Counting the levels of ClNa²⁷⁺ under −18 at R = 2

An electron in ℝ³ has H = −½Δ − 17/r_A − 11/r_B in atomic units, with A and B fixed 2 apart. How many states, not counting spin, lie below E = −18?

Intervals for energies are rounded outwards (lower ends down, upper ends up). The percentage comes from the printed numbers.

The united atom, of charge 28, has n < 14/3 there, or 1 + 4 + 9 + 16 = 30 states. Separate atoms, each shifted by the other charge over R, have 1 + 4 + 9 = 14 on A under −25/2 and 1 + 4 = 5 on B under −19/2. The classical phase space holds 18.9. None of this is a proof.

With ξ = (r_A+r_B)/2, η = (r_B−r_A)/2 and axial angular momentum ±m, 2r_Ar_B(H + 18) splits into
X = −∂(ξ²−1)∂ + m²/(ξ²−1) + 36(ξ²−1) − 56ξ and Y = −∂(1−η²)∂ + m²/(1−η²) + 36(1−η²) − 12η.
Its positive prefactor keeps the number of negative directions, so each pair of eigenvalues with αᵢ + βⱼ < 0 is one level under −18, whose united-atom name has l = j+m and n = i+l+1. On Laguerre and Legendre series X and Y are diagonal plus squares. Dropping all squares gives αᵢ ≥ 12(2i+m+1) − m²/4 − 658/9 and βⱼ ≥ l(l+1) − 12. Keeping the squares among the first N and L coefficients raises these floors, and setting the other coefficients to zero gives ceilings. That brackets the number of levels at each m:
N | L | m=0 | m=1 | m=2 | m≥3 | states | time
0 | 0 | 0–22 | 0–15 | 0–8 | 0–5 | 0–78 | 1 ms
2 | 3 | 5–19 | 4–11 | 1–5 | 0–1 | 15–53 | 5 ms
3 | 5 | 9–13 | 4–6 | 1 | 0 | 19–27 | 5 ms
4 | 7 | 9–11 | 4–5 | 1 | 0 | 19–23 | 6 ms
5 | 9 | 9 | 4 | 1 | 0 | 19 | 8 ms

Here are the eigenvalues, each certified to a unit in its last place, and the last β with which each α has a negative sum. All of them grow with m, so the first empty m ends the list.
m = 0: α = −48.385, −29.514, −6.030, 21.029, …; β = 0.000, 21.715, 21.815, 35.842, 39.906, 49.872, …. −48.385 pairs up to 39.906 (1sσ to 5gσ); −29.514 pairs up to 21.815 (2sσ to 4dσ); −6.030 pairs up to 0.000 (3sσ).
m = 1: α = −40.3, −18.8, 6.6, …; β = 12.0, 30.7, 31.6, 42.1, …. −40.3 pairs up to 31.6 (2pπ to 4fπ); −18.8 pairs up to 12.0 (3pπ).
m = 2: α = −31.8, −8.1, …; β = 24.0, 38.8, …. −31.8 pairs up to 24.0 (3dδ).
m = 3: α = −23.1, …; β = 36.0, …. No sum is negative.
That makes exactly 9 + 2×(4 + 1) = 19 states.

Compared with the united atom, 5gσ has sunk below −18 while 4sσ, 4pσ, 4pπ, 4dπ, 4dδ, 4fδ and 4fφ have risen above −18. The last level in is 3sσ, in [−20.41, −20.40], and the first out is 5gπ, in [−17.28, −17.27]. Phase space was 0.53% too low.

At R = 1, X's last terms become 9(ξ²−1) − 28ξ, and Y's 9(1−η²) − 6η.
m = 0: α = −27.577, −19.567, −7.519, 7.606, …; β = 0.000, 8.731, 10.822, 17.007, 24.777, 34.690, …. −27.577 pairs up to 24.777 (1sσ to 5gσ); −19.567 pairs up to 17.007 (2sσ to 5fσ); −7.519 pairs up to 0.000 (3sσ).
m = 1: α = −25.4, −14.6, −0.8, …; β = 6.0, 12.3, 17.2, 25.0, 34.8, …. −25.4 pairs up to 25.0 (2pπ to 5gπ); −14.6 pairs up to 12.3 (3pπ, 4dπ).
m = 2: α = −22.6, −9.7, …; β = 12.2, 18.2, 25.5, …. −22.6 pairs up to 18.2 (3dδ, 4fδ).
m = 3: α = −19.38, −4.76, …; β = 19.21, 26.49, …. −19.38 pairs up to 19.21 (4fφ).
m = 4: α = −15.9, …; β = 27.7, …. No sum is negative.
That makes exactly 10 + 2×(6 + 2 + 1) = 28 states. From R = 2, the list gains 4fφ, 4fδ, 4dπ, 5gπ and 5fσ.

At R = 4, X's last terms become 144(ξ²−1) − 112ξ, and Y's 144(1−η²) − 24η.
m = 0: α = −91.982, −49.292, −2.219, 48.695, …; β = 0.000, 45.904, 45.904, 87.116, 87.121, 122.069, …. −91.982 pairs up to 87.121 (1sσ to 5gσ); −49.292 pairs up to 45.904 (2sσ to 4dσ); −2.219 pairs up to 0.000 (3sσ).
m = 1: α = −71.8, −26.8, 22.3, …; β = 24.0, 67.7, 67.7, 106.2, …. −71.8 pairs up to 67.7 (2pπ to 4fπ); −26.8 pairs up to 24.0 (3pπ).
m = 2: α = −51.4, −4.2, …; β = 48.0, 89.3, …. −51.4 pairs up to 48.0 (3dδ).
m = 3: α = −30.9, …; β = 72.0, …. No sum is negative.
That makes exactly 9 + 2×(4 + 1) = 19 states.